Quantum Max Cut on a triangle-free graph with 11 vertices and 16 edges

On 11 qubits, hᵢⱼ = (1 − SWAPᵢⱼ)/2 projects on a singlet. Bound the top eigenvalue λ of Σ hᵢⱼ over the 16 edges 1–2, 1–10, 2–3, 2–6, 3–4, 3–10, 4–5, 4–7, 5–6, 5–9, 6–7, 7–8, 8–9, 8–11, 9–10, 10–11.

Bounds are rounded outwards (lower ones down, upper ones up). Percentages come from the printed bounds, and the share of λ that the matching achieves is rounded down.

Any state's score bounds λ from below. A maximum cut, {1,3,6,7,9,11} | {2,4,5,8,10}, misses 4–5, 6–7, and scores 14/2 as a product state. Singlets on the matching 2–6, 3–10, 4–7, 5–9, 8–11 leave 1/4 on the other edges, and score 5 + 11/4 = 7.75.

From above, a star of d edges has Σh ≤ (d+1)/2, so the positive parts of 2⟨h⟩ − 1 form a fractional matching. Its dual, yᵢ + yⱼ ≥ 1 with y = 1/2 on every vertex, gives λ ≤ (16 + 5.5)/2 = 10.75.

Squares of Hermitian operators are nonnegative, and expand by h² = h and {hᵢⱼ, hᵢₖ} = (hᵢⱼ + hᵢₖ − hⱼₖ)/2. Images are under (1 11)(2 8)(3 9)(4 5)(6 7).
  (8 − 5h₁,₂ − 4h₂,₃ − 3h₂,₆)² = 64 − 37.5h₁,₂ − 32h₂,₃ − 25.5h₂,₆ − 10h₁,₃ − 7.5h₁,₆ − 6h₃,₆, weight 24, 2 images
  (7 − 3(h₂,₃ + h₃,₁₀) − 4h₃,₄)² = 49 − 22.5(h₂,₃ + h₃,₁₀) − 28h₃,₄ − 6(h₂,₄ + h₄,₁₀) − 4.5h₂,₁₀, weight 9, 2 images
  (8 − 5h₃,₄ − 3h₄,₅ − 4h₄,₇)² = 64 − 37.5h₃,₄ − 25.5h₄,₅ − 32h₄,₇ − 7.5h₃,₅ − 10h₃,₇ − 6h₅,₇, weight 19, 2 images
  (5 − 2(h₂,₆ + h₅,₆) − 3h₆,₇)² = 25 − 11(h₂,₆ + h₅,₆) − 15h₆,₇ − 2h₂,₅ − 3(h₂,₇ + h₅,₇), weight 32, 2 images
  (9 − 4(h₁,₁₀ + h₁₀,₁₁) − 3(h₃,₁₀ + h₉,₁₀))² = 81 − 36(h₁,₁₀ + h₁₀,₁₁) − 28.5(h₃,₁₀ + h₉,₁₀) − 6(h₁,₃ + h₁,₉ + h₃,₁₁ + h₉,₁₁) − 8h₁,₁₁ − 4.5h₃,₉, weight 27
The weighted sum is ≥ 0, with constant 2×24×64 + 2×9×49 + 2×19×64 + 2×32×25 + 27×81 = 10173. Dropping non-edges, each coefficient of −h should reach 970:
  1–2, 8–11: 24×37.5 = 900, short by 70 each
  1–10, 10–11: 27×36 = 972
  2–3, 8–9: 24×32 + 9×22.5 = 970.5
  2–6, 7–8: 24×25.5 + 32×11 = 964, short by 6 each
  3–4, 5–9: 9×28 + 19×37.5 = 964.5, short by 5.5 each
  3–10, 9–10: 9×22.5 + 27×28.5 = 972
  4–5: 2×19×25.5 = 969, short by 1
  4–7, 5–6: 19×32 + 32×11 = 960, short by 10 each
  6–7: 2×32×15 = 960, short by 10
Since h ≤ 1, λ ≤ (10173 + 194)/970 < 10.6877.

Diagonalization certifies 9.6455 ≤ λ ≤ 9.6456. Measured from the lower end, the stars are 11% off and these squares 11%. At level k of a hierarchy, a semidefinite program finds the best sum of squares of degree-k polynomials in Paulis or swaps:
  Pauli level 1 (30 moments): λ ≤ 14.1233, 46% off
  swap level 1 (540 moments, 0.1 s): λ ≤ 9.9326, 3.0% off
  Pauli level 2 (540 moments, 0.4 s): λ ≤ 9.7370, 0.95% off
  swap level 1 plus products of two edges (2080 moments, 6 s): λ ≤ 9.6478, 0.024% off

Uncertified ⟨h⟩ at swap level 1 (in brackets, the top eigenstate), for one edge of each symmetry class: 0.75 (0.76) on 1–2, 0.62 (0.59) on 1–10, 0.60 (0.65) on 2–3, 0.52 (0.42) on 2–6, 0.61 (0.42) on 3–4, 0.57 (0.61) on 3–10, 0.57 (0.60) on 4–5, 0.68 (0.78) on 4–7, 0.65 (0.59) on 6–7. The relaxation puts 17.631 on the 55 pairs within {1…11}, where a total spin ≥ 1/2 allows (11 − 1)(11 + 3)/8 = 17.5. That constraint alone gives 9.9161, closing 6% of the gap.

Total spin 11/2 scores 0. For each lower total spin S, the top eigenvalue, and its bound from swap level 1 with ⟨hS²⟩ = S(S+1)⟨h⟩ imposed:
  S = 9/2, irrep [10,1], dimension 11 − 1 = 10: x/2 ≈ 2.911, where x⁴ − 13x³ + 57x² − 98x + 55 = 0; bound 2.935
  S = 7/2, irrep [9,2], dimension 55 − 11 = 44: 5.426; bound 5.649
  S = 5/2, irrep [8,3], dimension 165 − 55 = 110: 7.310; bound 7.743
  S = 3/2, irrep [7,4], dimension 330 − 165 = 165: 8.792; bound 9.171
  S = 1/2, irrep [6,5], dimension 462 − 330 = 132: 9.646; bound 9.907
Only S = 1/2 has a bound reaching λ.

By the printed squares alone, the matching achieves 7.75/10.6877 ≥ 72.5% of λ. With an integral matching the star formula would read (16 + 5)/2 = 10.5, which the squares miss but diagonalization confirms.